Binary alloy on the quartz net, with V₁, V₂, V₃, V₄ and V₄′

The infinite quartz net has sites (1,0,0), (0,1,1), (1,1,2), repeated with periods (2,0,0), (0,2,0) and (0,0,3), with metric R² = 2x² + 2xy + 2y² + z². Each site has an occupation n = 0 or 1, and H = Σ V nᵢnⱼ, counting each pair once, with couplings labelled by symmetry class. A solute atom has n = 1, and a host atom n = 0.

class | R² | example | pairs per site
1 | 3 | (1,0,0) to (0,1,1) | 2
2 | 6 | (1,0,0) to (1,1,2) | 2
3 | 7 | (−1,0,0) to (0,1,1) | 2
4 | 8 | (1,0,0) to (1,2,0), ends share 1 class-1 neighbour | 2
4′ | 8 | (−1,0,0) to (1,0,0), ends share no class-1 neighbours | 1

Bound the least energy per site E₀ at each concentration θ from 0 to 1/2, for (V₁, V₂, V₃, V₄, V₄′) = (8, 2, −8, 3, −1), (20, 8, −2, 2, 7), (−3, 1, 2, −2, 2), (10, 6, 5, −4, 4) and (4, 2, 2, 1, −2).

With spatial averages θ = ⟨n⟩ and P = ⟨nᵢnⱼ⟩, the energy per site is E = 2V₁P₁ + 2V₂P₂ + 2V₃P₃ + 2V₄P₄ + V₄′P₄′. An inequality that holds in every state of a small cluster can be averaged over all the cluster's symmetry images. That makes it a linear constraint on these moments in any configuration, periodic or not. Below, a, b, c, … are the values on a cluster's sites, in order, and brackets give the classes of their pairs. Coexisting domains of two structures attain the chord between their points (θ, E). Kanamori's method proves a chord to be E₀ by writing E minus the chord as a sum of nonnegative terms.

For (8, 2, −8, 3, −1), E = 16P₁ + 4P₂ − 16P₃ + 6P₄ − P₄′. A search of periodic cells suggests these structures, with moments (θ, P₁, P₂, P₃, P₄, P₄′):
I: the pure host; (0, 0, 0, 0, 0, 0); E = 0
II: solute atoms only where x − y ≡ 0 mod 3 (9-site cell, space group P6₂22); (1/3, 0, 0, 1/3, 0, 0); E = −16/3
III: host atoms only where x − y ≡ 0 mod 3 (9-site cell, space group P6₂22); (2/3, 1/3, 1/3, 2/3, 1/3, 1/3); E = −7/3

On the triangle a (−1,0,0), b (1,0,0), c (0,1,1) [bc in class 1; ac in 3; ab in 4′], the integer N = b+c−a has ⟨N⟩ = θ and ⟨N²⟩ = 3θ + 2P₁ − 2P₃ − 2P₄′, so N(N−1) ≥ 0 gives L₁ = θ + P₁ − P₃ − P₄′ ≥ 0.
Chord I–II is exact, as E + 16θ = 16L₁ + 4P₂ + 6P₄ + 15P₄′ ≥ 0.
On (−1,0,0), (0,1,1) [in class 3], L₂ = ⟨a(1−b)⟩ = θ − P₃ ≥ 0.
On the triangle a (1,0,0), b (1,2,0), c (0,1,1) [ac in 1; bc in 3; ab in 4], (a+b−c)(a+b−c−1) ≥ 0 gives L₃ = θ − P₁ − P₃ + P₄ ≥ 0.
On (1,0,0), (0,1,1), (1,−1,2) [ab in 1; ac in 2; bc in 3], (a+b−c)(a+b−c−1) ≥ 0 gives L₄ = θ + P₁ − P₂ − P₃ ≥ 0.
On (1,0,0), (0,1,1), (1,1,2) [ab, bc in 1; ac in 2], (a+b+c−1)(a+b+c−2) ≥ 0 gives L₅ = 1 − 3θ + 2P₁ + P₂ ≥ 0.
Chord II–III is exact, as E − (9θ − 25/3) = L₁ + (14/3)L₂ + 6L₃ + (13/3)L₄ + (25/3)L₅ ≥ 0.

A linear program at fixed θ also bounds E₀, starting from the range that the one-site moment leaves each term alone (Fréchet's inequalities). The table gives its bound at the θ of II as larger clusters are admitted, and the gap there, relative to the 19/3 by which II beats a random arrangement with the same θ, which has E = 1.

θ | 1/3 | gap
each term alone (Fréchet) | −17/3 | 5.3%
plus L on ≤ 3 sites | −16/3 | 0

For (20, 8, −2, 2, 7), E = 40P₁ + 16P₂ − 4P₃ + 4P₄ + 7P₄′. The candidates are:
I: θ = 0, E = 0
II: θ = 1/3, E = −4/3
IV: solute atoms only at (3,1,−1), (3,3,−1), (1,0,0), (1,2,0), (0,1,1), (2,1,1), (1,3,2), (3,3,2), (3,0,3), (1,2,3), (0,1,4), (2,3,4), with periods (4,0,0), (0,4,0), (0,0,6) (24-site cell, space group P3₁21); (1/2, 1/8, 1/4, 3/8, 1/4, 0); E = 17/2

Chord I–II is exact, as E + 4θ = 4L₂ + 40P₁ + 16P₂ + 4P₄ + 7P₄′ ≥ 0.
On the sites of L₁, (a+b−c)(a+b−c−1) ≥ 0 gives L₆ = θ − P₁ − P₃ + P₄′ ≥ 0.
On (1,0,0), (−1,2,0), (0,1,1) [ac, bc in 1; ab in 4], (a+b+c−1)(a+b+c−2) ≥ 0 gives L₇ = 1 − 3θ + 2P₁ + P₄ ≥ 0.
Chord II–IV is exact, as E − (59θ − 21) = L₄ + 17L₅ + 3L₆ + 4L₇ + 4P₄′ ≥ 0.
The formation energies E − 63θ are −67/3 (II) and −23 (IV).

For (−3, 1, 2, −2, 2), E = −6P₁ + 2P₂ + 4P₃ − 4P₄ + 2P₄′. The candidates are:
I: θ = 0, E = 0
V: solute atoms only where 2x + y + 2z ≡ 1 mod 4 (6-site cell, space group I2₁2₁2₁); (1/3, 1/6, 0, 0, 1/6, 0); E = −5/3
VI: solute atoms only at (1,1,−1), (1,3,−1), (1,0,0), (1,2,0), (0,1,1), (2,1,1), (1,1,2), (3,1,2), (3,0,3), (1,2,3), (2,1,4), (0,3,4), with periods (4,0,0), (0,4,0), (0,0,6) (24-site cell, space group P3₁12); (1/2, 3/8, 1/4, 1/8, 1/4, 0); E = −9/4

On the sites of L₅, (a−b+c)(a−b+c−1) ≥ 0 gives L₈ = θ − 2P₁ + P₂ ≥ 0.
On the sites of L₃, (b+c−a)(b+c−a−1) ≥ 0 gives L₉ = θ − P₁ + P₃ − P₄ ≥ 0.
Chord I–V is exact, as E + 5θ = L₈ + 4L₉ + P₂ + 2P₄′ ≥ 0.
On (1,0,0), (3,0,0), (1,2,0) [ac, bc in 4; ab in 4′], (a+b−c)(a+b−c−1) ≥ 0 gives L₁₀ = θ − 2P₄ + P₄′ ≥ 0.
On the tetrahedron a (−1,0,0), b (1,0,0), c (0,−1,1), d (0,1,1) [ac, bd in 1; ad, bc in 3; ab, cd in 4′], N = a+b+c+d has ⟨N⟩ = 4θ and ⟨N²⟩ = 4θ + 4P₁ + 4P₃ + 4P₄′, so (N−1)(N−2) ≥ 0 gives L₁₁ = 1 − 4θ + 2P₁ + 2P₃ + 2P₄′ ≥ 0.
Chord V–VI is exact, as E − (−(7/2)θ − 1/2) = 2L₈ + 3L₉ + (1/2)L₁₀ + (1/2)L₁₁ + (1/2)P₄′ ≥ 0.
The formation energies E + 2θ are −1 (V) and −5/4 (VI). At θ = 1/2 the linear program's bound, with Fréchet's inequalities always kept, drops from −9/4 to −3 without L₈, −3 without L₉, −5/2 without L₁₀ and −5/2 without L₁₁. No other single L matters there.

For (10, 6, 5, −4, 4), E = 20P₁ + 12P₂ + 10P₃ − 8P₄ + 4P₄′. The candidates are:
I: θ = 0, E = 0
VII: solute atoms only where x + y ≡ 0 mod 2 (3-site cell, space group C222); (1/3, 0, 0, 0, 1/3, 1/3); E = −4/3
VIII: solute atoms only where z ≡ 0 mod 2 (6-site cell, space group P6₄22); (1/2, 0, 1/2, 0, 1/2, 1/2); E = 4

Chord I–VII is exact, as E + 4θ = 4L₁₀ + 20P₁ + 12P₂ + 10P₃ ≥ 0.
On the sites of L₄, (a+b+c−1)(a+b+c−2) ≥ 0 gives L₁₂ = 1 − 3θ + P₁ + P₂ + P₃ ≥ 0.
Chord VII–VIII is exact, as E − (32θ − 12) = 8L₅ + 4L₁₀ + 4L₁₂ + 6P₃ ≥ 0.
The formation energies E − 38θ are −14 (VII) and −15 (VIII). At θ = 1/3 the linear program's bound drops from −4/3 to −2 without L₁₀. No other single L matters there.

For (4, 2, 2, 1, −2), E = 8P₁ + 4P₂ + 4P₃ + 2P₄ − 2P₄′. The candidates are:
I: θ = 0, E = 0
IX: solute atoms only where y + 2z ≡ 0 mod 4 (6-site cell, space group I222); (1/6, 0, 0, 0, 0, 1/6); E = −1/3
VII: θ = 1/3, E = 0
VIII: θ = 1/2, E = 2

Chord I–IX is exact, as E + 2θ = 2L₁ + 6P₁ + 4P₂ + 6P₃ + 2P₄ ≥ 0.
On a (1,0,0), b (3,0,0), c (1,2,0), d (0,1,1), e (2,1,1), f (0,3,1), g (1,1,2), k (3,1,2), l (1,3,2), add these lines, whose means follow the arrows:
  −2(c + e + g) → −6θ
  2(ad + be + ce + cf + dg + eg + ek + fl) → 16P₁
  2(ag + bk + cg + cl) → 8P₂
  2(ac + gl) + de + ef → 6P₄
  −2(ab + df + kl) → −6P₄′
Over 2⁹ states the least sum is −2, so L₁₃ = 1 − 3θ + 8P₁ + 4P₂ + 3P₄ − 3P₄′ ≥ 0.
Chord IX–VII is exact, as E − (2θ − 2/3) = (2/3)L₁₃ + (8/3)P₁ + (4/3)P₂ + 4P₃ ≥ 0.
On the sites of L₁, (a−b+c)(a−b+c−1) ≥ 0 gives L₁₄ = θ − P₁ + P₃ − P₄′ ≥ 0.
On the tetrahedron a (1,1,−1), b (1,0,0), c (1,2,0), d (0,1,1) [ab, ac, bd in 1; ad in 2; cd in 3; bc in 4], N = a+b+c+d has ⟨N⟩ = 4θ and ⟨N²⟩ = 4θ + 6P₁ + 2P₂ + 2P₃ + 2P₄, so (N−1)(N−2) ≥ 0 gives L₁₅ = 1 − 4θ + 3P₁ + P₂ + P₃ + P₄ ≥ 0.
Chord VII–VIII is exact, as E − (12θ − 4) = 2L₅ + 2L₁₄ + 2L₁₅ ≥ 0.
The formation energies E − 16θ are −3 (IX), −16/3 (VII) and −6 (VIII).

The searches whose results were kept took 0.2 s, with candidate clusters and inequalities already listed.